Forces and potentials from energy bounds for ¹Σ⁺ and ³Σ⁺ in Be₂H⁷⁺ (line, R = 1.5 bohr)

Two electrons move in the continuum around fixed nuclei: Be(1), Be(2) and H lie on a line in that order, with spacing R, where R = 1.5. In atomic units Ĥ = h₁ + h₂ + 1/r₁₂, with h = −∇²/2 − 4/r_Be(1) − 4/r_Be(2) − 1/r_H. Energies omit the nuclear repulsion, 4/1.5 + 16/1.5 + 4/3 ≈ 14.667. The point group is C∞v, of whose rotations about the z axis only multiples of 45° are used to sort the states. In each of the sectors ¹Σ⁺ (totally symmetric) and ³Σ⁺, the levels are E₀ ≤ E₁ ≤ …, with each multiplet counted once. What does an enclosure of E₀ prove about the exact state?

Bounds are rounded outwards (lower ones and ρ down, upper ones up), and the factor 2λ + 2c − s is rounded up. Relative widths come from the printed numbers.

Certified lower bounds on the levels of h include −11.417 (1σ), −10.961 (2σ) and −5.490 (3σ). Their sums bound the levels of Ĥ, as the repulsion is positive. Bazley's projection, 1/r₁₂ ≥ (Q r₁₂ Q)⁻¹ with Q spanned by the pairs of 26 orbitals, restores part of it:

sector | some low configurations without repulsion | Bazley's E₀ ≥ | Bazley's E₁ ≥
¹Σ⁺ | (1σ)² −22.834, 1σ 2σ −22.378, (2σ)² −21.922 | −21.771 | −20.516
³Σ⁺ | 1σ 2σ −22.378, 1σ 3σ −16.907, 2σ 3σ −16.451 | −21.693 | −15.970

A normalized ψ of K correlated Gaussians has λ = ⟨Ĥ⟩ and r = (Ĥ − λ)ψ. Even with half its kinetic energy, h is certified to stay above −23. So with T the electrons' kinetic energy and any s > 0, Ĥ + c ≥ (T + s)/2 for c = 46 + s/2. Given ρ ≤ E₁ and μ ≥ ⟨r|(Ĥ + c)⁻¹|r⟩, the weighted Temple inequality bounds λ − E₀ by ε = μ(ρ + c)/(ρ − λ). Where Bazley's bound on E₀ is closer, ε is the distance to that. The part χ of ψ orthogonal to the exact state lies above ρ and has ⟨χ|Ĥ − E₀|χ⟩ ≤ ε, so ‖χ‖² ≤ b = ε/(ρ − λ) and ⟨χ|T|χ⟩ ≤ τ = 2ε + (2λ + 2c − s)b. By hydrogen's inequality ⟨χ|1/r|χ⟩ ≤ ‖χ‖‖∇χ‖, its 1/r₁₂ is at most √(bτ), and its Σ1/r over both electrons twice that. For an operator A ≥ 0, √⟨A⟩ obeys the triangle inequality, so the exact mean lies between the two values (√⟨ψ|A|ψ⟩ ± √⟨χ|A|χ⟩)², once the larger is divided by 1 − b. Each step is rounded outwards, with μ covering the rounding of λ, and each ± has one more unit in its last digit for the rounding of the root before it.

¹Σ⁺ has ρ = −20.516, s = 10 and c = 51. Some smaller bases give:

K | λ | μ | ε | b | τ | √(T in ψ) ± √τ | exact T
32 | −21.749 | 0.00681 | 0.022 | 0.0179 | 0.913 | 3.931 ± 0.957 | [8, 25]
64 | −21.7516 | 0.000626 | 0.0155 | 0.0126 | 0.643 | 3.930 ± 0.803 | [9, 23]
128 | −21.75187 | 4.77×10⁻⁵ | 0.00118 | 0.000955 | 0.0487 | 3.930 ± 0.222 | [13.7, 17.3]

At K = 256 (28 s), λ = −21.751890 and μ = 5.28×10⁻⁶. Rounding up, ε = 0.000131, b = 0.000131/1.235890 = 0.000106, τ = 2·0.000131 + 48.50·0.000106 = 0.00541 and √(bτ) = 0.000758.

A | mean in ψ | its root ± √(bound in χ) | exact mean | relative width
T | 15.44645 | 3.9302 ± 0.0737 | [14.8, 16.1] | 8.4%
1/r₁₂ | 0.74913 | 0.8655 ± 0.0277 | [0.701, 0.798] | 13%
Σ1/r_Be(1) | 4.56064 | 2.1356 ± 0.0391 | [4.39, 4.73] | 7.5%
Σ1/r_Be(2) | 4.67631 | 2.1625 ± 0.0391 | [4.50, 4.85] | 7.5%
Σ1/r_H | 0.99970 | 0.9998 ± 0.0391 | [0.92, 1.08] | 16%

³Σ⁺ has ρ = −15.97, s = 10 and c = 51. Some smaller bases give:

K | λ | μ | ε | b | τ | √(T in ψ) ± √τ | exact T
32 | −21.6802 | 0.00188 | 0.0116 | 0.00204 | 0.123 | 4.005 ± 0.352 | [13.3, 19.1]
64 | −21.68104 | 0.000192 | 0.00118 | 0.000207 | 0.0125 | 4.005 ± 0.113 | [15.1, 17.0]
128 | −21.6811110 | 1.41×10⁻⁵ | 0.0000865 | 1.52×10⁻⁵ | 0.000913 | 4.0051 ± 0.0304 | [15.79, 16.29]

At K = 256 (27 s), λ = −21.6811154 and μ = 2.44×10⁻⁶. Rounding up, ε = 0.0000150, b = 0.0000150/5.7111154 = 2.63×10⁻⁶, τ = 2·0.0000150 + 48.64·2.63×10⁻⁶ = 0.000158 and √(bτ) = 2.04×10⁻⁵.

A | mean in ψ | its root ± √(bound in χ) | exact mean | relative width
T | 16.04087 | 4.0051 ± 0.0127 | [15.93, 16.15] | 1.4%
1/r₁₂ | 0.683186 | 0.82655 ± 0.00453 | [0.675, 0.691] | 2.3%
Σ1/r_Be(1) | 4.668876 | 2.16076 ± 0.00640 | [4.641, 4.697] | 1.2%
Σ1/r_Be(2) | 4.682937 | 2.16401 ± 0.00640 | [4.655, 4.711] | 1.2%
Σ1/r_H | 0.997917 | 0.99896 ± 0.00640 | [0.985, 1.011] | 2.6%

The total energy E is E₀ ∈ [λ − ε, λ] plus the centres' own [14.6666, 14.6667]. The virial theorem gives the force on a uniform stretch, −R dE/dR = E + ⟨T⟩:

state | E | E + ⟨T⟩ | dE/dR | the frame tends to
¹Σ⁺ | [−7.0855, −7.0851] | [7.7145, 9.0149] | [−6.01, −5.14] | expand
³Σ⁺ | [−7.0146, −7.0144] | [8.9154, 9.1356] | [−6.10, −5.94] | expand

The exact means are ordered (with overlapping ones in braces) as follows.
T: {¹Σ⁺, ³Σ⁺}
1/r₁₂: ³Σ⁺ < ¹Σ⁺
Σ1/r_Be(1): {¹Σ⁺, ³Σ⁺}
Σ1/r_Be(2): {¹Σ⁺, ³Σ⁺}
Σ1/r_H: {¹Σ⁺, ³Σ⁺}